A sum of squares for spinless fermions on a wheel with five spokes

The c are fermion operators, and n = c†c. There are N particles. Enclose the lowest eigenvalue E₀ of
  H = 3n₁n₂ + 3n₁n₅ + 3n₁n₆ + 3n₂n₃ + 3n₂n₆ + 3n₃n₄ + 3n₃n₆ + 3n₄n₅ + 3n₄n₆ + 3n₅n₆ + (c†₁c₂ + c†₁c₅ + c†₁c₆ + c†₂c₃ + c†₂c₆ + c†₃c₄ + c†₃c₆ + c†₄c₅ + c†₄c₆ + c†₅c₆ + h.c.); N = 4

Bounds are rounded outwards (lower ones down, upper ones up). Unless stated otherwise, percentages come from the rounded numbers as printed.

The aim is to write the energy as a constant plus squares A†A, whose means cannot be negative. H is unchanged by complex conjugation and the site permutations (1 2 3 4 5) and (1 2)(3 5). Average the ground state over the group that these generate, and write ≃ between operators that then have equal means. Then H ≃ 10c†₁c₂ + 10c†₁c₆ + 15n₁n₂ + 15n₁n₆. Take
  A₁ = 2c₁ + 2c₂ + 2c₃ + 2c₄ + 2c₅ + c₆ + 3n₃c₆ + 5n₄c₆
    A₁†A₁ = 4n₁ + 4n₂ + 4n₃ + 4n₄ + 4n₅ + n₆ + 15n₃n₆ + 35n₄n₆ + 30n₃n₄n₆ + (4c†₁c₂ + 4c†₁c₃ + 4c†₁c₄ + 4c†₁c₅ + 2c†₁c₆ + 4c†₂c₃ + 4c†₂c₄ + 4c†₂c₅ + 2c†₂c₆ + 4c†₃c₄ + 4c†₃c₅ + 2c†₃c₆ + 4c†₄c₅ + 2c†₄c₆ + 2c†₅c₆ + 6n₃c†₁c₆ + 6n₃c†₂c₆ + 6n₃c†₄c₆ + 6n₃c†₅c₆ + 10n₄c†₁c₆ + 10n₄c†₂c₆ + 10n₄c†₃c₆ + 10n₄c†₅c₆ + h.c.) ≃ 20n₁ + n₆ + 40c†₁c₂ + 40c†₁c₃ + 20c†₁c₆ + 50n₁n₆ + 64n₁c†₂c₆ + 64n₁c†₃c₆ + 30n₁n₂n₆
  A₂ = 8c†₃ − 8c†₄ + 5c†₅ − 13c†₆ + 5n₄c†₆ + 8n₅c†₆
    A₂†A₂ = 322 − 64n₃ − 169n₄ − 169n₅ − 169n₆ + 80n₄n₅ + 105n₄n₆ + 144n₅n₆ − 80n₄n₅n₆ + (64c†₃c₄ − 40c†₃c₅ + 104c†₃c₆ + 40c†₄c₅ − 64c†₄c₆ + 25c†₅c₆ − 40n₄c†₃c₆ − 25n₄c†₅c₆ − 64n₅c†₃c₆ + 64n₅c†₄c₆ + h.c.) ≃ 322 − 402n₁ − 169n₆ + 208c†₁c₂ − 80c†₁c₃ + 130c†₁c₆ + 80n₁n₂ + 249n₁n₆ − 2n₁c†₂c₆ − 128n₁c†₃c₆ − 80n₁n₂n₆
  A₃ = 5c†₃ − 4n₂c†₃ − n₆c†₃
    A₃†A₃ = 25 − 24n₂ − 25n₃ − 9n₆ + 24n₂n₃ + 8n₂n₆ + 9n₃n₆ − 8n₂n₃n₆ ≃ 25 − 49n₁ − 9n₆ + 24n₁n₂ + 17n₁n₆ − 8n₁n₂n₆
  A₄ = c†₅c₄ + 2n₅n₆
    A₄†A₄ = n₄ − n₄n₅ + 4n₅n₆ + (2n₆c†₄c₅ + h.c.) ≃ n₁ − n₁n₂ + 4n₁n₆ + 4n₆c†₁c₂
  A₅ = 8c†₃c†₄ − c†₃c†₆ + c†₄c†₆ (a Q condition, as squares of pairs c†c† are called)
    A₅†A₅ = 66 − 65n₃ − 65n₄ − 2n₆ + 64n₃n₄ + n₃n₆ + n₄n₆ + (c†₃c₄ + 8c†₃c₆ + 8c†₄c₆ − 8n₃c†₄c₆ − 8n₄c†₃c₆ − n₆c†₃c₄ + h.c.) ≃ 66 − 130n₁ − 2n₆ + 2c†₁c₂ + 32c†₁c₆ + 64n₁n₂ + 2n₁n₆ − 32n₁c†₂c₆ − 2n₆c†₁c₂
  (Σn − 4) ≃ −4 + 5n₁ + n₆, whose mean is 0
Let W = 2A₁†A₁ + A₂†A₂ + 5A₃†A₃ + 2A₄†A₄ + 4A₅†A₅ + 225(Σn − 4), and compare it with the energy term by term:
operator | coefficient in W | in 30H
c†₁c₂ | 2·40 + 208 + 4·2 = 296 | 300
c†₁c₆ | 2·20 + 130 + 4·32 = 298 | 300
n₁n₂ | 80 + 5·24 + 2·(−1) + 4·64 = 454 | 450
n₁n₆ | 2·50 + 249 + 5·17 + 2·4 + 4·2 = 450 | 450
n₁ | 2·20 − 402 + 5·(−49) + 2 + 4·(−130) + 225·5 = 0 | 0
c†₁c₃ | 2·40 − 80 = 0 | 0
n₁c†₃c₆ | 2·64 − 128 = 0 | 0
n₁c†₂c₆ | 2·64 − 2 + 4·(−32) = −2 | 0
n₆ | 2 − 169 + 5·(−9) + 4·(−2) + 225 = 5 | 0
n₁n₂n₆ | 2·30 − 80 + 5·(−8) = −60 | 0
n₆c†₁c₂ | 2·4 + 4·(−2) = 0 | 0
1 | 322 + 5·25 + 4·66 + 225·(−4) = −189 | 0
So 30H ≃ W + 189 − 5n₆ + 4c†₁c₂ + 2c†₁c₆ − 4n₁n₂ + 2n₁c†₂c₆ + 60n₁n₂n₆. As ⟨W⟩ ≥ 0 and products of n's have means in [0, 1] and the other terms in [−½, ½], E₀ ≥ (189 − 5 − 2 − 1 − 4 − 1)/30 = 88/15 ≥ 5.8666.

For an upper bound, take the state (unnormalized; a ket lists its sites' occupations, and its own creation operators stand in the order of those sites):
  6|111100⟩ − 3|111010⟩ − 5|110110⟩ + 4|110101⟩ − 2|110011⟩ + 6|101110⟩ − 4|101101⟩ + 3|101011⟩ + |011110⟩ + |011101⟩ − 2|010111⟩ + 2|001111⟩ on sites 1, 2, 3, 4, 5 and 6, with ⟨c†₁c₂⟩ = 2/161, ⟨c†₁c₅⟩ = −22/161, ⟨c†₁c₆⟩ = ⟨c†₄c₆⟩ = −4/23, ⟨c†₂c₃⟩ = −8/23, ⟨c†₂c₆⟩ = −5/23, ⟨c†₃c₄⟩ = 15/161, ⟨c†₃c₆⟩ = −32/161, ⟨c†₄c₅⟩ = −38/161, ⟨c†₅c₆⟩ = −43/161, ⟨n₁n₂⟩ = 90/161, ⟨n₁n₅⟩ = 83/161, ⟨n₁n₆⟩ = 45/161, ⟨n₂n₃⟩ = 47/161, ⟨n₂n₆⟩ = 25/161, ⟨n₃n₄⟩ = 94/161, ⟨n₃n₆⟩ = 30/161, ⟨n₄n₅⟩ = 10/23, ⟨n₄n₆⟩ = 41/161, ⟨n₅n₆⟩ = 3/23
This gives 2·(2/161) + 2·(−22/161) + 4·(−4/23) + 2·(−8/23) + 2·(−5/23) + 2·(15/161) + 2·(−32/161) + 2·(−38/161) + 2·(−43/161) = −530/161 from the hopping and 3·(90/161) + 3·(83/161) + 3·(45/161) + 3·(47/161) + 3·(25/161) + 3·(94/161) + 3·(30/161) + 3·(10/23) + 3·(41/161) + 3·(3/23) = 234/23 from the interaction. So ⟨H⟩ = 1108/161 ≤ 6.8820.

Hence 5.8666 ≤ E₀ ≤ 6.8820, a gap of 31% of the energy that the trial state gains by hopping (3.292). Numerically (uncertified) E₀ ≈ 6.8117, so the lower bound has 93% of the slack. Of the unrounded lower bound's slack in the ground state, in shares rounded to add up, the squares in turn hold 14%, 29%, 5%, 5%, 2%, and the leftover terms 45%.